Partition function of an Ising spin glass on a sawtooth ring of 4 triangles

Spins σ = ±1 on sites a to h have H = −ΣJσσ′ over 12 bonds.
J = 1: ab, ac, ah, bc, ef, eg
J = −1: ag, cd, ce, de, fg, gh
Bound ln Z at kT = 2.

Bounds are rounded outwards (lower ones down, upper ones up), and the gaps between them come from the printed numbers.

As a trial state, keep only the tree ac, ag, bc, ce, de, ef, gh. Correlations multiply along it, with t = tanh(1/2) = 0.4621, so the other bonds' J⟨σσ⟩ are: ab via c, t²; ah via g, t²; cd via e, −t²; eg via ca, t³; fg via eca, −t⁴. Gibbs–Bogoliubov adds (t² + t³ − t⁴)/T to 8 ln 2 + 7 ln cosh(1/2), so ln Z ≥ 6.519. Retuning the tree's correlations gives 6.700, with ag moving most, to −0.75.

If a random tree contains each bond with probability ρ, then H is the mean of tree models with couplings J/ρ, and convexity bounds ln Z from above. With the two trees
ab, ac, ah, cd, ce, eg, fg
ac, ag, bc, cd, de, ef, gh
equally likely, ln Z ≤ 8 ln 2 + 5 ln cosh(1) + 2 ln cosh(1/2) ≤ 7.955. Over all 216 spanning trees, ρ is the effective resistance: 1/2 on ac, ag, ce, eg; 5/8 on ab, ah, bc, cd, de, ef, fg, gh. That gives 7.867.

Any n sites can hold Σρ ≤ n − 1, and within that limit the best ρ evens out |J|/ρ. The densest part is the whole graph, with Σ|J| = 12 for seven tree bonds. So ln Z ≤ 8 ln 2 + 7 ln cosh(6/7) ≤ 7.853, whatever the signs.

Splitting Z by the relative signs of some spins merges them into one, which feels the sum of their fields. Each line bounds one branch's ln Z with its own best ρ, after any constant ΣJσσ′/T among the merged spins.
c = d: field a + b − 2e; −1/2 + 7 ln 2 + ln cosh(1) + 5 ln cosh(9/10) ≤ 6.5850
c = −d: field a + b; 1/2 + 7 ln 2 + 6 ln cosh(3/4) ≤ 6.9017
c = d = b: field 2a − 2e; 6 ln 2 + 5 ln cosh(1) ≤ 6.328
c = d = −b: field −2e; −1 + 6 ln 2 + ln cosh(1) + 4 ln cosh(3/4) ≤ 4.626
c = −d = b: field 2a; 1 + 6 ln 2 + ln cosh(1) + 4 ln cosh(3/4) ≤ 6.626
c = −d = −b: field 0; 6 ln 2 + 4 ln cosh(3/4) ≤ 5.192
c = d = b = g: field a − e − f − h; 5 ln 2 + 4 ln cosh(3/4) ≤ 4.4989
c = d = b = −g: field 3a − 3e + f + h; 5 ln 2 + 2 ln cosh(3/2) + 2 ln cosh(1) ≤ 6.0442
c = d = −b = g: field −a − e − f − h; −1 + 5 ln 2 + 4 ln cosh(3/4) ≤ 3.4989
c = d = −b = −g: field a − 3e + f + h; −1 + 5 ln 2 + ln cosh(3/2) + ln cosh(1) + 2 ln cosh(3/4) ≤ 4.2715
c = −d = b = g: field a + e − f − h; 1 + 5 ln 2 + 4 ln cosh(3/4) ≤ 5.4989
c = −d = b = −g: field 3a − e + f + h; 1 + 5 ln 2 + ln cosh(3/2) + ln cosh(1) + 2 ln cosh(3/4) ≤ 6.2715
c = −d = −b = g: field −a + e − f − h; 5 ln 2 + 4 ln cosh(3/4) ≤ 4.4989
c = −d = −b = −g: field a − e + f + h; 5 ln 2 + 4 ln cosh(3/4) ≤ 4.4989
The table sums Z over these branches and those of further splits, giving each its own retuned tree for the lower bound. The spins are picked greedily for the upper bound, in an untimed search. Gaps are relative to ln Z − 8 ln 2, which by enumeration is 1.450.
spins merged | ln Z ≥ | ln Z ≤ | gap | time
cd | 6.811 | 7.449 | 44% | 0.06 s
cdb | 6.859 | 7.376 | 36% | 0.1 s
cdbg | 6.895 | 7.359 | 32% | 0.2 s
cdbge | 6.963 | 7.073 | 7.6% | 0.2 s

Of four rings of 3 bonds, cde and efg are frustrated; of one ring of 4 bonds, none is frustrated. Enumeration gives the levels −8 (×10), −4 (×56), 0 (×124), 4 (×56), … and ln Z = 6.995. Bethe's choice ρ = 1 gives 6.987. At other temperatures, without branching, ln Z is bounded as follows.
T | tree ≥ | exact | reweighted ≤
8 | 5.60 | 5.64 | 5.71
4 | 5.79 | 5.92 | 6.17
1 | 10.14 | 10.40 | 12.92
1/2 | 18.08 | 18.30 | 24.71